The scattering parameter of the tail 1/r⁶ + 1/r⁹ outside a hard core in two dimensions, |m| = 1, bounded by its Born series

In the continuum in two dimensions, H = −∇² + g v(r) (ħ = 1, mass ½), with v(r) = 1/r⁶ + 1/r⁹ outside a hard core at r = 1, where the wavefunction vanishes. At zero energy and |m| = 1 the radial function R approaches r − a/r. How tightly do N Born terms confine a at g = 150 and g = −22, and what changes with v divided by r²?

Bounds are rounded outwards (lower ones down, upper ones up), as is the limit on the eigenvalues x, but coefficients in formulas go to the nearest. Percentages, except shares of μ, come from the printed numbers.

Expand r R = Σ(−g)ⁿfₙ from the free solution f₀ = r² − 1. Later orders are bounded and solve −fₙ₊₁″ + fₙ₊₁′/r = v fₙ with fₙ₊₁(1) = 0. Then a = 1 + m₀g − m₁g² + m₂g³ − …, with mₙ = fₙ₊₁(∞).

v f₀ = 1/r⁴ − 1/r⁶ + 1/r⁷ − 1/r⁹
f₁ = 121/1260 − 1/(8r²) + 1/(24r⁴) − 1/(35r⁵) + 1/(63r⁷)
m₀ = 121/1260 ≈ 0.09603175
v f₁ = 121/(1260r⁶) − 1/(8r⁸) + 121/(1260r⁹) + 1/(24r¹⁰) − 43/(280r¹¹) + 29/(504r¹³) − 1/(35r¹⁴) + 1/(63r¹⁶)
f₂ = 199261/90810720 − 121/(30240r⁴) + 1/(384r⁶) − 121/(79380r⁷) − 1/(1920r⁸) + 43/(27720r⁹) − 29/(72072r¹¹) + 1/(5880r¹²) − 1/(14112r¹⁴)
m₁ = 199261/90810720 ≈ 0.002194245
m₂ ≈ 0.00007202603, m₃ ≈ 2.484357×10⁻⁶, m₄ ≈ 8.657051×10⁻⁸, m₅ ≈ 3.023793×10⁻⁹, m₆ ≈ 1.056776×10⁻¹⁰

These are moments of a positive measure μ on the eigenvalues x of the Birman–Schwinger kernel K = √v (−∇²)⁻¹ √v, and a − 1 = ∫ g dμ/(1 + gx). Here Tr K = 29/504 ≈ 0.057540 and Tr K² = 17159/12972960 ≈ 0.0013227, which exceeds each x², so 0 < x < 1/27. For g > −27, Jensen's inequality for dμ shows that 1 + (121g/1260)/(1 + 0.0228492g) is below a for repulsion and above it for attraction. For x dμ it gives a ≤ 1 + 121g/1260 − 0.00219425g²/(1 + 0.0328250g). For (1 − 27x)dμ, whose mean is (m₁ − 27m₂)/(m₀ − 27m₁) ≈ 0.00678342, it gives a ≥ 1 + 0.0450355g/(1 + 0.00678342g) + 0.0509963g/(1 + g/27). With m₀m₂ − m₁² ≈ 2.1021×10⁻⁶, m₀m₃ − m₁m₂ ≈ 8.0534×10⁻⁸ and m₁m₃ − m₂² ≈ 2.6354×10⁻¹⁰, the two-point Gauss rule sharpens the first formula to 1 + (121g/1260 + 0.00148491g²)/(1 + 0.0383119g + 0.000125372g²). Decimals are shown rounded, while these formulas, the Born sums and the bounds use unrounded ones. The tables use such rules for N moments, fixing nodes at the ends of the range as needed (Radau, Lobatto), and gaps are relative to a − 1 as found by direct integration.

At g = 150 the series diverges, its radius being below m₀/m₁ ≈ 43.77:
N | Born sum | lower | upper | gap
1 | 15.40 | 3.19 | 15.41 | 234%
2 | −33.97 | 4.25 | 7.88 | 70%
3 | 209.1 | 5.51 | 7.08 | 30%
4 | −1049 | 5.99 | 6.68 | 13%
5 | 5525 | 6.05 | 6.261 | 4.0%
6 | −28920 | 6.2040 | 6.250 | 0.88%
7 | 151600 | 6.2059 | 6.2139 | 0.15%
Direct integration (uncertified) gives 6.2126, so the upper bound has 68% of the slack at N = 4.

At g = −22 the sector has no bound state, since 22 < 27:
N | Born sum | lower | upper | gap
1 | −1.113 | −10.41 | −1.11 | 144%
2 | −2.175 | −6.85 | −3.24 | 56%
3 | −2.942 | −6.23 | −4.93 | 20%
4 | −3.524 | −5.91 | −5.399 | 7.9%
5 | −3.970 | −5.59 | −5.4504 | 2.2%
6 | −4.313 | −5.467 | −5.45360 | 0.21%
7 | −4.576 | −5.45432 | −5.4537469 | 0.0089%
Direct integration (uncertified) gives −5.4537515, so the four-term sum misses by 30% and the Gauss rule by 0.85%.

With v divided by r²:
v f₀ = 1/r⁶ − 1/r⁸ + 1/r⁹ − 1/r¹¹
f₁ = 295/11088 − 1/(24r⁴) + 1/(48r⁶) − 1/(63r⁷) + 1/(99r⁹)
m₀ = 295/11088 ≈ 0.02660534
m₁ ≈ 0.0003989840, m₂ ≈ 7.501717×10⁻⁶, m₃ ≈ 1.457155×10⁻⁷
Now Tr K = 49/1584 ≈ 0.030934 and Tr K² = 68039/165876480 ≈ 0.00041018, so 0 < x < 1/49. For g > −49, 1 + 0.00902284g/(1 + 0.00445065g) + 0.0175825g/(1 + g/49) ≤ a ≤ 1 + 295g/11088 − 0.000398984g²/(1 + 0.0188020g). At g = 150 that is 2.461 ≤ a ≤ 2.65, around the integrated 2.538, a gap of 12% instead of 30%. The Gauss rule 1 + (295g/11088 + 0.000183041g²)/(1 + 0.0218763g + 0.0000461019g²) gives a ≥ 2.524. Numerically, the largest x is 1/51.06 instead of 1/28.61, and its share of μ 73% instead of 60%.